A renormalized lower bound for the XY chain in a transverse field

Each site n ∈ ℤ has a spin ½, with Pauli matrices Xₙ, Yₙ, Zₙ, and

H = Σₙ [−XₙXₙ₊₁ − 0.25 YₙYₙ₊₁ − 0.5 Zₙ].

Bound the ground-state energy per site, e, by consistent marginals that a matrix-product tensor compresses.

Bounds are rounded outwards (lower ones down, upper ones up). Gaps come from the printed numbers.

Take the matrix-product state with A(↑) = [[25, −4], [4, 7]] and A(↓) = [[20, 6], [−6, −4]]. On the entries 11, 12, 22 of a symmetric M, its transfer map M → ΣAMAᵀ is [[1025, 40, 52], [−20, 43, −52], [52, 104, 65]], with leading eigenvalue 1026.76. Contracting with the left and right fixed points [[0.951, 0.022], [0.022, 0.049]] and [[0.951, −0.022], [−0.022, 0.049]] (shown rounded) gives ⟨XₙXₙ₊₁⟩ = 0.9294, ⟨YₙYₙ₊₁⟩ = 0.0966 and ⟨Zₙ⟩ = 0.2363, so e ≤ −1.0717. Bond dimension χ = 16 gives e ≤ −1.071844. The best product state found has −1.062500, which puts the correlation energy at about 0.009344. Gaps to −1.071844, in brackets below, are fractions of that.

Minimizing the energy over density matrices of a window whose left and right marginals agree gives e ≥ −1.25001 on 2 sites (19×), −1.117 on 3 (483%), −1.0768 on 4 (53%), −1.0751 on 5 (35%), −1.0736 on 6 (19%), −1.07213 on 7 (3.1%) and −1.07203 on 8 (2.0%), the last in 13 s.

Beyond six sites, keep only ω = (1⊗W⊗1)ρ(1⊗W⊗1)ᵀ, of side 4χ², where W sends the inner spins to the product of their matrices: ↑↑ → [[609, −128], [128, 33]], ↑↓ → [[524, 166], [38, −4]], ↓↑ → [[524, −38], [−166, −4]], ↓↓ → [[364, 96], [−96, −20]], and so on. If R and L multiply in one more spin's matrix on the right and on the left, the next length's ω′ ⪰ 0 has tr_right ω′ = (1⊗R)ω(1⊗R)ᵀ and tr_left ω′ = (L⊗1)ω(L⊗1)ᵀ. The state is also averaged over the rotation by π about z, which the six-site ρ must respect. The true state meets all these conditions whatever the tensor, so each entry below is a lower bound on e. A column ends when it stalls, closes the gap or grows costly.

sites | side of ρ | the tensor above | a χ = 3 tensor with energy −1.071844 | a χ = 4 tensor with energy −1.071844
8 | 256 | −1.07203 (2.0%), 0.2 s | −1.07203 (2.0%), 0.3 s | −1.07203 (2.0%), 3 s
12 | 4096 | −1.07198 (1.5%), 0.3 s | −1.071856 (0.13%), 1 s | −1.071854 (0.11%), 15 s
16 | 65536 | −1.07198 (1.5%), 0.4 s | −1.071850 (0.064%), 3 s | −1.071846 (0.021%), 20 s
24 | 2²⁴ | not run | −1.071850 (0.064%), 6 s | not run

Compression leaves a gap of 0.000002 at best in this table, 93 times smaller than the 0.000186 of eight full sites. A random χ = 2 tensor gives −1.07223 (4.1%) on 12 sites. Altogether −1.071846 ≤ e ≤ −1.071844. The lower bound comes from the table's entry for 16 sites and χ = 4, and the upper from the state with χ = 16, by separate certificates that are not printed.

uncertified mean | optimum on 16 sites, χ = 4 | a trial state of large χ
XₙXₙ₊₁ | 0.9332 | 0.9333
YₙYₙ₊₁ | 0.0997 | 0.0997
Zₙ | 0.2273 | 0.2273